Temple's bound for HeH₃⁴⁺ as a piece of the diamond lattice

Nuclei 1–4, of charges 1, 1, 2, 1, are fixed at (0,0,0), (0,2,2), (1,1,1) and (2,0,2), in units of 3/√3. An electron in ℝ³, at distances r₁, …, r₄ from them, has H = −½Δ − 1/r₁ − 1/r₂ − 2/r₃ − 1/r₄ in atomic units. We enclose its ground energy E from a trial function's mean ⟨H⟩ and variance σ².

Bounds are rounded outwards (lower ones down, upper ones up), and gaps come from the printed numbers. Each basis's ⟨H⟩ and Eckart's numerator are rounded up, and ρ and Eckart's denominator down.

The point group C₃v makes the sites within {1,2,4} equivalent. The distances, which the sums use unrounded, are
site | to 1 | to 2 | to 3 | to 4 | others' charge/distance, summed | ⟨H⟩ in its 1s orbital
1 | 0 | 4.90 | 3 | 4.90 | 1.07 | −1.57
3 | 3 | 3 | 0 | 3 | 1.00 | −3.00

The ground state has no node, so the group leaves it unchanged, and all trial functions below are invariant too. If ρ is at most the next level of that symmetry, then ⟨(H−E)(H−ρ)⟩ ≥ 0, so E ≥ ⟨H⟩ − σ²/(ρ − ⟨H⟩) once ⟨H⟩ < ρ. Birman–Schwinger with N Sturmian shells on each of the 4 sites and a bounded tail certifies these floors under the first three such levels:
N | lowest | second | third | time
2 | −4.51 | −2.73 | −2.06 | 20 ms
4 | −3.42 | −1.84 | −1.45 | 20 ms
6 | −3.16 | −1.71 | −1.37 | 30 ms
8 | −3.08 | −1.67 | −1.36 | 60 ms
12 | −3.03 | −1.66 | −1.36 | 0.4 s
17 | −3.013 | −1.648 | −1.350 | 4.7 s
So take ρ = −1.65.

As a first trial function u, add up
3e^(−0.4r₃²) + 10e^(−2r₃²) + 7e^(−12r₃²).
With T = −½Δ and V = T − H, normalized u has ⟨T⟩ = 1.85, ⟨V⟩ = 4.82, ‖Tu‖² = 12.525, 2⟨Tu,Vu⟩ = 36.853 and ⟨V²⟩ = 36.599. So ⟨H⟩ is in [−2.98, −2.97] and σ² = ‖Hu‖² − ⟨H⟩² ≈ 12.525 − 36.853 + 36.599 − 8.863, from unrounded integrals, is at most 3.41, which gives E ≥ −2.98 − 3.41/1.32 ≥ −5.57.

Now give each site Gaussians with exponents 0.1×2.5ʲ, j = 0–31 for s, 1–10 for p, 1–6 for d and 2–4 for f, and keep their combinations of that symmetry; the interval integrals take 3.4 s. Temple uses the Ritz vector, and Lehmann's bound is Temple's maximized over the basis, which grows in j or in angular momentum, whichever gives the smaller σ². The split is the percentage of σ² within 0.06 of a site, from 0.06 to 0.6, and beyond 0.6 (uncertified).
basis | size | ⟨H⟩ | σ² ≤ | split | Temple | Lehmann | its gap/(−E)
s, j≤3 | 8 | −2.829 | 4.08 | 40/53/7 | −6.29 | −3.97 | 38%
s, j≤6 | 14 | −2.995 | 2.88 | 88/12/<1 | −5.14 | −3.68 | 23%
s, j≤10 | 22 | −3.000 | 0.574 | 99/<1/1 | −3.43 | −3.27 | 9.0%
s, j≤15 | 32 | −3.0003 | 0.0634 | 94/1/5 | −3.048 | −3.045 | 1.5%
s, j≤20 | 42 | −3.00036 | 0.00991 | 61/4/35 | −3.0077 | −3.0075 | 0.24%
s, j≤25 | 52 | −3.00036 | 0.00447 | 14/8/78 | −3.0037 | −3.0034 | 0.10%
sp, j≤25 | 82 | −3.002023 | 0.00117 | 54/4/42 | −3.00289 | −3.00282 | 0.027%
sp, j≤31 | 94 | −3.002023 | 0.000596 | 10/8/82 | −3.00247 | −3.00240 | 0.013%
spd, j≤31 | 118 | −3.002114 | 0.000221 | 23/11/66 | −3.00228 | −3.00225 | 0.0045%
spdf, j≤31 | 136 | −3.0021298 | 0.000101 | 43/11/46 | −3.002205 | −3.002196 | 0.0022%
In the last row Temple's bound is 0.000101/1.35 ≈ 7.5×10⁻⁵ under ⟨H⟩, and beats the Sturmian floor −3.013.

Raising the top exponent from 954 to 93132 divides σ² by 9.1 and lifts Temple's bound by 0.38, while the unrounded ⟨H⟩ moves by 2×10⁻⁵. A missing cusp costs variance in proportion to (charge × ψ)² at the site. The best ψ has |ψ| = 0.012 at {1,2,4} and |ψ| = 1.6 at {3}, which, counting every site, predicts shares of <1% and 100%; within 0.06 of the sites, the row s, j≤10 has <1% and 100%. In the row s, j≤3, Lehmann's vector cuts Temple's error, measured from −3.0021298, 3.4-fold although only 35% of it is the wanted state; 50% is the last row's second Ritz state, at −1.64.

Leaving out some of the 136 functions moves the two unrounded bounds as follows:
left out | ⟨H⟩ rises by | Lehmann falls by
j>10 | 2.3×10⁻⁵ | 0.12
exponents up to 0.25 | 0.0016 | 0.00092
p | 0.0011 | 0.00043
d | 7.5×10⁻⁵ | 0.00012
f | 1.5×10⁻⁵ | 5.4×10⁻⁵
those on {1,2,4} | 0.00021 | 0.00015
those on {3} | 0.88 | 0.29

With ρ = −2.73 from N = 2, Temple's last gap would be 0.00037 in place of 7.5×10⁻⁵. Lehmann's method with two levels under ρ = −1.35 gives E ≥ −3.002184. Its floor for the second level of this symmetry, with the second Ritz value, puts that level in [−1.64438, −1.64368], which is [1.35774, 1.35851] above E. By Eckart's inequality, at most (⟨H⟩ − E)/(ρ − E) ≤ 5.5×10⁻⁵/1.35 ≤ 4.1×10⁻⁵ of the last Ritz vector's squared norm lies outside the true state. Altogether −3.002184 ≤ E ≤ −3.0021298.